Freezing one spin at a time: a lower bound for a 12-site piece of the triangular lattice in the Hubbard model

The sites, with one orbital each, lie on a triangular grid:

 1   2   3   4   5
   6       7   8   9
        10  11  12

The 20 nearest-neighbour bonds are 1–2–3–4–5, 7–8–9, 10–11–12, 1–6, 2–6, 3–7, 4–7, 4–8, 5–8, 5–9, 7–10, 7–11, 8–11, 8–12 and 9–12. The Hamiltonian is H = −t Σ hᵢⱼ + U Σ nᵢ↑nᵢ↓, where hᵢⱼ = Σσ (c†ᵢσ cⱼσ + h.c.) hops along a bond. Here t = 1 and U = 8, so energies are in units of t.

We bound E₀, the lowest energy of this finite lattice model with 10 electrons, from below using only 12×12 matrices.

Bounds are rounded outwards (lower ones down, upper ones up), unless marked “about”. Gaps and percentages come from the printed numbers.

The one-electron levels are −3.937, −2.239, −1.677, −1.382, −0.119, 0.392, 1 (twice), 1.231, 1.616, 2 and 2.114, so 10 free electrons close a shell below a gap of 0.511. Minimizing the one-body part and the interaction separately gives about −18.71. From above, the best determinant found, which breaks spin symmetry with |n↑ − n↓| up to 0.97, gives −7.574 and a Lanczos vector of spin 0 over 627,264 determinants gives E₀ ≤ −9.880, a correlation energy of 2.306.

Every multiplet has a state with five electrons of each spin. Write H = H↑ + H↓, where H↑ has the up spins' one-body terms and half of the interaction. The down electrons don't move in H↑ (a Falicov–Kimball model), so its minimum is found by freezing them on five sites, raising those by 4, and filling the lowest five levels. H↓ has the same minimum. There are 792 patterns, in 582 symmetry classes, and all were bounded in interval arithmetic in 0.03 s. These are the lowest eight and the highest two. A bond is cut if just one of its ends holds a frozen electron.

frozen on | equivalent patterns | bonds cut | moving electrons there | energy ≥
{1, 5, 7, 10, 12} | 2 | 13 | 0.37 | −5.5707
{1, 4, 9, 10, 11} | 2 | 13 | 0.37 | −5.5474
{1, 4, 8, 9, 10} | 2 | 13 | 0.44 | −5.5431
{1, 4, 6, 9, 11} | 1 | 13 | 0.40 | −5.5021
{1, 7, 8, 10, 12} | 2 | 12 | 0.43 | −5.4799
{1, 6, 8, 9, 11} | 1 | 11 | 0.43 | −5.4784
{1, 2, 4, 9, 11} | 2 | 14 | 0.43 | −5.4740
{1, 3, 6, 8, 11} | 1 | 13 | 0.42 | −5.4647
{3, 4, 7, 8, 12} | 1 | 9 | 0.52 | −4.1660
{3, 4, 7, 11, 12} | 1 | 9 | 0.51 | −4.1529

With {1, 5, 7, 10, 12} frozen, the filled levels are −2.987, −1.757, −0.827, −0.419 and 0.419, and the next is 1.348. Before rounding, the filled levels add up to the table's first energy, so E₀ ≥ 2×(−5.5707) = −11.1414. That closes 86% of the distance from −18.71 to the upper bound and leaves 55% of the correlation energy.

Nothing yet makes the frozen and the moving electrons share one density, as the two spins do at Sᶻ = 0 in any multiplet. Adding Σ wᵢ(nᵢ↑ − nᵢ↓) to H↑ and subtracting it from H↓ leaves H unchanged, and keeps the halves mirror images. A moving electron now pays wᵢ and a frozen one −wᵢ. The table gives mean densities per spin and site for the pattern above, each rounded on its own, and tuned values of w, with w₁ = 0.

equivalent sites | frozen | moving | trial state | w
1, 6 | 1/2 | 0.40 | 0.45 | 0
2 | 0 | 0.55 | 0.43 | 0.08
3 | 0 | 0.68 | 0.44 | 0.24
4 | 0 | 0.70 | 0.41 | 0.15
5 | 1 | 0.08 | 0.43 | 0.15
7 | 1 | 0.10 | 0.37 | 0.08
8 | 0 | 0.45 | 0.34 | 0.11
9 | 0 | 0.76 | 0.42 | 0.12
10 | 1 | 0.05 | 0.43 | 0.03
11 | 0 | 0.76 | 0.41 | 0.09
12 | 1 | 0.08 | 0.43 | 0.12

lowest patterns now | bonds cut | filled levels' sum ≥ | Σw over the pattern | energy ≥
{1, 4, 5, 9, 11} | 12 | −4.9036 | 0.51 | −5.4136
{2, 3, 8, 9, 11} | 13 | −4.7707 | 0.64 | −5.4107
{2, 3, 5, 7, 12} | 13 | −4.7405 | 0.67 | −5.4105
{1, 2, 4, 9, 11} | 14 | −4.9690 | 0.44 | −5.4090
{2, 3, 4, 9, 11} | 13 | −4.7290 | 0.68 | −5.4090
{1, 2, 3, 9, 11} | 11 | −4.8777 | 0.53 | −5.4077

So E₀ ≥ 2×(−5.4136) = −10.8272, and the gap shrinks by 25%, to 41% of the correlation energy. For other U and electron numbers N the same steps give:

U | N | a lowest pattern at w = 0 | bonds cut | E₀ ≥ | with tuned w | E₀ ≤ (determinant)
−4 | 10 | {1, 3, 5, 10, 12} | 13 | −30.948 | −30.506 | −28.074
0.5 | 10 | {1, 6, 7, 8, 9} | 12 | −17.860 | −17.697 | −17.632
2 | 10 | {1, 4, 8, 9, 11} | 13 | −15.675 | −15.300 | −14.437
4 | 10 | {1, 4, 8, 9, 10} | 13 | −13.561 | −13.183 | −10.809
16 | 10 | {1, 5, 7, 10, 12} | 13 | −9.341 | −8.952 | −5.539
8 | 4 | {5, 10} | 5 | −11.813 | −11.270 | −9.962
8 | 6 | {1, 2, 6} | 1 | −14.263 | −13.708 | −10.740
8 | 8 | {1, 9, 10, 12} | 8 | −13.889 | −13.353 | −9.883
8 | 12 | {1, 2, 5, 7, 8, 12} | 14 | −6.572 | −6.296 | −3.673
8 | 14 | {3, 4, 7, 8, 9, 11, 12} | 6 | 4.437 | 5.479 | 9.002
8 | 16 | {3, 4, 5, 7, 8, 9, 11, 12} | 3 | 19.443 | 20.551 | 22.696